Is there a gap in a qubit chain with the moves 0001 ↔ 0010, 0011 ↔ 1010 and 0101 ↔ 0110 ↔ 1100?

Each site of an infinite chain has the states |0⟩, |1⟩, and H = Σhᵢ, where hᵢ acts on 4 consecutive sites as P₁ + 3P₂ + P₃ + P₄, with orthogonal projectors on
P₁: |0001⟩ − 3|0010⟩
P₂: |0011⟩ − 3|1010⟩
P₃: 3|0101⟩ − 2|0110⟩ + 2|1100⟩
P₄: the span of |1001⟩, |1011⟩
Bound Δ, the infimum of the positive spectrum over all finite defects and domain walls between zero-energy states.

All bounds are rounded outwards (lower ones down, upper ones up). The percentage width comes from the printed bounds, as does the percentage after “at least”, which is rounded down.

The moves conserve the count N(1). Up to period 3, the repeating patterns on which no term acts are 0 and 1.

Upper bounds. H maps a finite defect in such patterns only to other shapes and positions of it, and any positive level among these is at least Δ (z is the Bloch phase per step, tried at ±1). A search of hundreds of defects for low levels gave these examples:
- …111 00 111…, …111 010 111… and …111 0110 111… form a closed class, which travels in steps of 3. On it 170H = [[261,60−153z⁻¹,−40], [60−153z,719,−60], [−40,−60,380]]. At z = −1 the lowest level is at most 1.036, a root of 170x³ − 1360x² + 2997x − 1834.
- …000 1 000… only hops, in steps of 1. On it 10H = 10 − 3z − 3z⁻¹. At z = 1 this is 2/5.
- …000 11 000… reaches more than 1000 shapes. Keeping 3, 10, 40, 200, 1000 of them, always adding the narrowest neighbour (widths up to 4, 11, 41, 201, 1001), and minimizing ⟨H²⟩/⟨H⟩, which ignores zero modes, gives Δ ≤ 0.0583, 0.0525, 0.0525, 0.0525, 0.0525, the last at z = 1.

On 5 sites, h₁+h₂ splits the strings on which it acts into connected classes. Those with the lowest nonzero levels are:
00111 10101 10110 11100: [[51,−153,0,0], [−153,549,−60,60], [0,−60,210,−40], [0,60,−40,40]]/170, characteristic polynomial x(170x³ − 850x² + 907x − 147), eigenvalues 0, 0.197, 1.23, 3.58
01011 01101 11001: [[26,−6,6], [−6,4,−4], [6,−4,21]]/17, characteristic polynomial (x − 1)(17x² − 34x + 4), eigenvalues (17 − √221)/17, 1, (17 + √221)/17
10001 10010: [[1,−3], [−3,19]]/10, characteristic polynomial 10x² − 20x + 1, eigenvalues (10 − 3√10)/10, (10 + 3√10)/10

On 7 sites, h₁+h₂+h₃+h₄ has these lowest classes:
the 14 strings connected to 0000011: eigenvalues 0.00637, 0.0203, 0.0996, 0.367, …
the 35 strings connected to 0000111: eigenvalues 0.0476, 0.0626, 0.0862, 0.139, …
the 35 strings connected to 0001111: eigenvalues 0.0466, 0.111, 0.141, 0.156, …
0011111 1010111 1011011 1110011 1111010: [[51,−153,0,0,0], [−153,719,−60,60,0], [0,−60,380,−40,0], [0,60,−40,261,−153], [0,0,0,−153,459]]/170, characteristic polynomial 850x⁵ − 9350x⁴ + 35925x³ − 56825x² + 31965x − 2592, eigenvalues 0.0967, 0.996, 2.20, 3.17, …
0100001 0100010 0100100: [[1,−3,0], [−3,10,−3], [0,−3,19]]/10, characteristic polynomial (x − 1)(100x² − 200x + 1), eigenvalues (10 − 3√11)/10, 1, (10 + 3√11)/10
1000001 1000010 1000100 1001000: [[1,−3,0,0], [−3,10,−3,0], [0,−3,10,−3], [0,0,−3,19]]/10, characteristic polynomial 1000x⁴ − 4000x³ + 4920x² − 1840x + 1, eigenvalues 0.000544, 0.715, 1.28, 2.00

Lower bounds. Let εₘ be the least nonzero level of m consecutive terms with open ends. Terms more than 3 apart commute, so their products are ≥ 0, and ‖h‖ ≤ 3. Squaring the block and adding its translates, as Knabe did, then gives Δ ≥ (mεₘ − 3² × 3)/(m − 3), which no length below makes positive. More flexibly, a semidefinite program makes Σᵢⱼhᵢhⱼ/(m − |i − j|) − γΣhᵢ/m + Y⊗1 − 1⊗Y ≥ 0 on the block, where Y acts on the excited states of m − 1 terms, within each class of strings that they connect. Over all translates Y cancels and only distant products are missing, so H² ≥ γH and Δ ≥ γ.
m | largest matrix | εₘ ≥ | in the class of | unknowns in Y | γ | seconds
4 | 35 | 0.000544 | 1000001 | 218 | fails (≈ −0.72) | 0.1
5 | 70 | 0.00006 | 10000001 | 1445 | 0.0224 | 2
6 | 126 | 0.000006 | 100000001 | 5984 | 0.0311 | 40
7 | 252 | 0.0000007 | 1000000001 | – | not run | 0.2

What mattered at m = 5. Each version of that inequality is limited by a worst block state (uncertified), whose products at distance 0, 1, … add up to about the best γ, in units of its energy. With Y = 0 it has 3, 40, 5, 18, 34% of its energy on successive terms, whereas Y forces equal shares.
version | % of its energy in the leading parts of h | products by distance | γ
Y = 0 | P₂: 49, P₄: 33, P₃: 12, P₁: 6 | 1.979, −0.201, −0.885, −2.862, 0.003 | none
no products beyond distance 3 | P₂: 32, P₄: 25, P₃: 23, P₁: 20 | 1.634, −0.284, −1.374, −0.257 | none
full | P₁: 44, P₃: 24, P₄: 16, P₂: 16 | 1.3141, −0.2862, −0.7537, −0.3097, 0.0580 | 0.0224

So 0.0311 ≤ Δ ≤ 0.0525, a width of 41% of the upper bound. The level ε₇ ≤ 0.0000008, with 44, 49, 6, 1, <1, ≈0, ≈0% of its energy on successive terms, lies at least 99% below Δ: the ends put it inside the bulk gap.